A local energy with a node for a sextic potential on the line

(a) A particle on the line has H = −d²/dx² + V with V = 4x⁶ + x⁴/2 + x²/4 (ħ²/2m = 1). E₀ < E₁ < … are its levels among odd states. Bound the excited level E₁.
(b) As in (a), with V = 4x⁶ + 2x⁴ + x²/4.
(c) As in (a), with V = 4x⁶ + 4x⁴ + x²/4.

Bounds are rounded outwards (lower ones down, upper ones up). Gaps and percentages come from the rounded numbers as printed.

(a) Writing ψ = xf(|x|) makes f a radial function in 3 dimensions, with ∇²f = f″ + 2f′/x and weight x². Below, x stands for |x|.

Let ξ = P exp(−∫W dx) have one node in x > 0. States that vanish at ξ's node form a subspace of codimension one, on which Barta's argument works on each side, so E₁ ≥ inf U with U = Hξ/ξ = V + div W − W² + (2WP′ − ∇²P)/P and div W = W′ + 2W/x. W is chosen to cancel the pole, and primes mean d/dx.

Take P = x² − 1/2 and W = 3x. Then
  2WP′ − ∇²P = 12x² − 6 = 12(x² − 1/2)
  V + div W − W² = 4x⁶ + x⁴/2 − 35x²/4 + 9
  U = 4x⁶ + x⁴/2 − 35x²/4 + 21
  U − 65/4 = 4x⁶ + x⁴/2 − 35x²/4 + 19/4 = (x² − 3/4)²(4x² + 4) + (5/2)(x² − 1)² ≥ 0
so E₁ ≥ 65/4 > 16.2.

Upper bound. The eigenvalues of H on any two-dimensional subspace, its Ritz values, lie above E₀ and E₁ in turn. Take φ = e^(−2x²) and the orthogonal χ = (x² − 3/8)φ. Matrix elements are taken as (g, Hh) = ∫(g′h′ + Vgh). Averaging over the normalized φ², ⟨xⁿ⁺²⟩/⟨xⁿ⟩ = (n + 3)/8, so ⟨x²⟩ = 3/8, ⟨x⁴⟩ = 15/64, ⟨x⁶⟩ = 105/512, ⟨x⁸⟩ = 945/4096 and ⟨x¹⁰⟩ = 10395/32768. Then
  (φ, Hφ) = ⟨4x⁶ + x⁴/2 + 65x²/4⟩ = 105/128 + 15/128 + 195/32 = 225/32
  (φ, Hχ) = ⟨4x⁸ − x⁶ + 257x⁴/16 − 451x²/32⟩ = 945/1024 − 105/512 + 3855/1024 − 1353/256 = −411/512
  (χ, Hχ) = ⟨4x¹⁰ − 5x⁸/2 + 263x⁶/16 − 3599x⁴/128 + 3145x²/256⟩ = 10395/8192 − 4725/8192 + 27615/8192 − 53985/8192 + 9435/2048 = 1065/512
  ‖χ‖² = ⟨x⁴ − 3x²/4 + 9/64⟩ = 15/64 − 9/32 + 9/64 = 3/32
The Ritz values solve (E − 225/32)(E − 355/16) = 56307/8192, so E₀ ≤ 935/64 − √((485/64)² + 56307/8192) < 6.6 and E₁ ≤ 935/64 + √((485/64)² + 56307/8192) < 22.7.

So 16.2 ≤ E₁ ≤ 22.7, a gap of 42% of the spacing E₁ − E₀ (15.3). Numerically (uncertified) E₁ ≈ 21.76. On the same scale the lower bound misses it by 36%, and the upper by 6.1%.

(b) Take P = x² − 1/2 and W = 3x. Then
  2WP′ − ∇²P = 12x² − 6 = 12(x² − 1/2)
  V + div W − W² = 4x⁶ + 2x⁴ − 35x²/4 + 9
  U = 4x⁶ + 2x⁴ − 35x²/4 + 21
  U − 103/6 = 4x⁶ + 2x⁴ − 35x²/4 + 23/6 = (x² − 3/4)²(4x² + 5) + 3(x² − 7/12)² ≥ 0
so E₁ ≥ 103/6 > 17.16.

Upper bound. Take φ = e^(−9x²/4) and the orthogonal χ = (x² − 1/3)φ. Averaging over the normalized φ², ⟨xⁿ⁺²⟩/⟨xⁿ⟩ = (n + 3)/9, so ⟨x²⟩ = 1/3, ⟨x⁴⟩ = 5/27, ⟨x⁶⟩ = 35/243, ⟨x⁸⟩ = 35/243 and ⟨x¹⁰⟩ = 385/2187. Then
  (φ, Hφ) = ⟨4x⁶ + 2x⁴ + 41x²/2⟩ = 140/243 + 10/27 + 41/6 = 3781/486
  (φ, Hχ) = ⟨4x⁸ + 2x⁶/3 + 119x⁴/6 − 95x²/6⟩ = 140/243 + 70/729 + 595/162 − 95/18 = −680/729
  (χ, Hχ) = ⟨4x¹⁰ − 2x⁸/3 + 353x⁶/18 − 283x⁴/9 + 221x²/18⟩ = 1540/2187 − 70/729 + 12355/4374 − 1415/243 + 221/54 = 1241/729
  ‖χ‖² = ⟨x⁴ − 2x²/3 + 1/9⟩ = 5/27 − 2/9 + 1/9 = 2/27
The Ritz values solve (E − 3781/486)(E − 1241/54) = 231200/19683, so E₀ ≤ 7475/486 − √((1847/243)² + 231200/19683) < 7.05 and E₁ ≤ 7475/486 + √((1847/243)² + 231200/19683) < 23.72.

So 17.16 ≤ E₁ ≤ 23.72, a gap of 41% of the spacing E₁ − E₀ (16.1). Numerically (uncertified) E₁ ≈ 23.058. On the same scale the lower bound misses it by 37%, and the upper by 4.1%.

(c) Take P = x² − 1/3 and W = 9x/2. Then
  2WP′ − ∇²P = 18x² − 6 = 18(x² − 1/3)
  V + div W − W² = 4x⁶ + 4x⁴ − 20x² + 27/2
  U = 4x⁶ + 4x⁴ − 20x² + 63/2
  U − 39/2 = 4x⁶ + 4x⁴ − 20x² + 12 = (x² − 1)²(4x² + 12) ≥ 0
so E₁ ≥ 39/2 = 19.5.

Upper bound. Take φ = e^(−5x²/2) and the orthogonal χ = (x² − 3/10)φ. Averaging over the normalized φ², ⟨xⁿ⁺²⟩/⟨xⁿ⟩ = (n + 3)/10, so ⟨x²⟩ = 3/10, ⟨x⁴⟩ = 3/20, ⟨x⁶⟩ = 21/200, ⟨x⁸⟩ = 189/2000 and ⟨x¹⁰⟩ = 2079/20000. Then
  (φ, Hφ) = ⟨4x⁶ + 4x⁴ + 101x²/4⟩ = 21/50 + 3/5 + 303/40 = 1719/200
  (φ, Hχ) = ⟨4x⁸ + 14x⁶/5 + 481x⁴/20 − 703x²/40⟩ = 189/500 + 147/500 + 1443/400 − 2109/400 = −993/1000
  (χ, Hχ) = ⟨4x¹⁰ + 8x⁸/5 + 2321x⁶/100 − 3479x⁴/100 + 4909x²/400⟩ = 2079/5000 + 189/1250 + 48741/20000 − 10437/2000 + 14727/4000 = 14673/10000
  ‖χ‖² = ⟨x⁴ − 3x²/5 + 9/100⟩ = 3/20 − 9/50 + 9/100 = 3/50
The Ritz values solve (E − 1719/200)(E − 4891/200) = 328683/20000, so E₀ ≤ 661/40 − √((793/100)² + 328683/20000) < 7.7 and E₁ ≤ 661/40 + √((793/100)² + 328683/20000) < 25.5.

So 19.5 ≤ E₁ ≤ 25.5, a gap of 35% of the spacing E₁ − E₀ (17.1). Numerically (uncertified) E₁ ≈ 24.63. On the same scale the lower bound misses it by 30%, and the upper by 5.1%.